An off-centre donor in a parabolic well and a parallel magnetic field

The confinement has ω_x = 0.5, and B = 0.5 lies along z. In effective atomic units and without spin, H = ½(p + A)² + 0.125(x − 2)² − 1/r, with A = (0, ½x, 0). Enclose E, the lowest level with even parity under z → −z, in the 3D continuum.

Bounds, including intermediate ones, are rounded outwards (lower ones down, upper ones up). Gaps and percentages come from the printed numbers.

Expanded, H = H₀ − 1/r with H₀ = ½p² + 0.25x² − ½x + ½x p_y + 0.5. Its normal modes have Ω⁴ − 0.5Ω² = 0, or Ω = 0 and 0.7071, and motion along z is free. So its spectrum in the sector starts at E₀ ≈ 0.3536.

By the diamagnetic inequality, 0.47(p + A)² − 1/r ≥ −0.5/0.94. The rest of H is at least 0.0630, so E ≥ −0.4690. Giving 0.165p² to the attraction puts its level n = 1 at −0.5/0.33. Then H₀ − 0.165p² has Ω⁴ − 0.335Ω² = 0, or Ω = 0 and 0.5788; and a classical minimum of −33/68, so it's at least −0.1959. Together, E ≥ −1.7111. From above, the trial function e^(−λr) with nℓ, m = 1s, 0 has ⟨H⟩ = 0.5λ² − λ + 0.5 + 0.25/λ², and λ = 1.3 gives E ≤ 0.1930.

To prove E ≥ ε, show that H − ε has no negative eigenvalue. For a share t of the kinetic energy, write H − ε = [t(p² + λ²)/2 − 1/r] + W. The bracket is diagonal in the Sturmians, which are Coulomb functions with the common exponent λ and ⟨1/r⟩ = 1. Its entries are tλn − 1, with n = radial nodes + ℓ + 1, so only the first few are negative. If W ≥ 0, then W ≥ WP(PWP)⁻¹PW for any projector P (Aronszajn), and with P on a few Sturmians that leaves a finite matrix. For one function φ, with w = ⟨s, Wφ⟩ on each Sturmian s, the determinant changes sign, so that one negative eigenvalue is lifted, if ⟨φ, Wφ⟩ + Σw²/(tλn − 1) < 0. Sturmians left out of a table have w = 0.

Take t = 0.27, λ = 2 and ε = −0.59. Then H₀ − 0.135p² has Ω⁴ − 0.365Ω² = 0, or Ω = 0 and 0.6041523; and a classical minimum of −27/92, so it's at least 0.0085978. That is at least ε + tλ²/2 = −0.05, so W ≥ 0. For the single Sturmian φ with nℓ, m = 1s, 0,
  Wφ = [1.46/r − 0.91 + 0.25x² − ½x + ½x p_y]φ.
The table has each operator's element between s and φ at λ = 1. By scaling, w is their sum with the weights −0.91/2 = −0.455, 0.25/2³ = 0.03125, −0.5/2² = −0.125 and 0.5/2 = 0.25, plus 1.46 for s = φ.
s (nℓ, m) | overlap | x² | x | x p_y | w | tλn − 1 | w²/(tλn − 1)
1s, 0 | 1 | 1 | 0 | 0 | 1.0363 | −0.46 | −2.3346
2s, 0 | −√2/2 | −3√2/2 | 0 | 0 | 0.25544 | 0.08 | 0.81562
2p, 1 | 0 | 0 | −1 | 0 | 0.12500 | 0.08 | 0.19531
2p, −1 | 0 | 0 | 1 | 0 | −0.12500 | 0.08 | 0.19531
3s, 0 | 0 | √3 | 0 | 0 | 0.054127 | 0.62 | 0.00473
3p, 1 | 0 | 0 | 1/2 | 0 | −0.062500 | 0.62 | 0.00630
3p, −1 | 0 | 0 | −1/2 | 0 | 0.062500 | 0.62 | 0.00630
3d, 2 | 0 | 3/2 | 0 | 1/2 | 0.17188 | 0.62 | 0.047650
3d, 0 | 0 | −√6/2 | 0 | 0 | −0.038273 | 0.62 | 0.00236
3d, −2 | 0 | 3/2 | 0 | −1/2 | −0.078125 | 0.62 | 0.00984
4s, 0 | 0 | −1/2 | 0 | 0 | −0.015625 | 1.16 | 2.10e-4
4d, 2 | 0 | −√6/4 | 0 | 0 | −0.019137 | 1.16 | 3.16e-4
4d, 0 | 0 | 1/2 | 0 | 0 | 0.015625 | 1.16 | 2.10e-4
4d, −2 | 0 | −√6/4 | 0 | 0 | −0.019137 | 1.16 | 3.16e-4
The last column and ⟨φ, Wφ⟩ = 1.0363 add up to −0.014 < 0. That lifts the bracket's only negative entry, so E ≥ −0.59.

Now P takes all Sturmians with n ≤ N. The upper bound is Rayleigh–Ritz's in the same shells, with its own λ, and both are checked in interval arithmetic.
N | functions | λ | t | lower | upper | gap/binding | seconds, given λ
1 | 1 | 1.9 | 0.28 | −0.60 | 0.20 | 1.9 | 0.01
2 | 4 | 1.9 | 0.22 | −0.31 | 0.05 | 0.86 | 0.01
3 | 10 | 1.9 | 0.19 | −0.18 | −0.009 | 0.41 | 0.03
5 | 35 | 1.9 | 0.165 | −0.099 | −0.051 | 0.11 | 0.05
7 | 84 | 1.9 | 0.158 | −0.077 | −0.0626 | 0.034 | 0.08
10 | 220 | 2.5 | 0.106 | −0.0682 | −0.06590 | 0.0055 | 0.4
14 | 560 | 2.5 | 0.106 | −0.06650 | −0.06633 | 4.0e-4 | 3
λ and t are only roughly tuned in each row, so a row can do worse than an earlier bound. With E₀ ≈ 0.353553, the binding energy obeys 0.41988 ≤ E₀ − E ≤ 0.42006, and relative gaps use its lower end. The earlier lower bounds fall short of the best upper one by 95.9% (diamagnetic inequality), 392% (shared kinetic energy) and 125% (one-function projection).

Perturbation theory from −1/2 adds 0.75 at first order, and −43/192 (ℓ = 0), −0.5625 (ℓ = 1) and −13/48 (ℓ = 2) at second order. Its total, −0.807, is below the best lower bound by 176% of the binding energy.

Keeping only the lowest angular momenta, at N = 10 and the same λ, with t searched afresh:
max ℓ | its weight in ψ at N = 14 (uncertified) | lower | upper
0 | 0.5973 | −0.53 | 0.18
1 | 0.2264 | −0.27 | 0.04
2 | 0.1159 | −0.150 | −0.028
3 | 0.0409 | −0.102 | −0.051
4 | 0.0138 | −0.083 | −0.0606

The best Ritz function's moments (uncertified), with the first trial's in brackets, are ⟨1/r⟩ ≈ 0.800 (1.30), ⟨x²⟩ ≈ 1.88 (0.592), ⟨y²⟩ ≈ 1.12 (0.592), ⟨z²⟩ ≈ 1.40 (0.592), ⟨x⟩ ≈ 1.00 (0) and ⟨L_z⟩ ≈ −0.478 (0).

Varying the offset, which leaves E₀ the same:
offset | binding at least | at most
0.2 | 0.72188 | 0.72190
1.2 | 0.60487 | 0.60491
2 | 0.41988 | 0.42006
2.6 | 0.2876 | 0.2961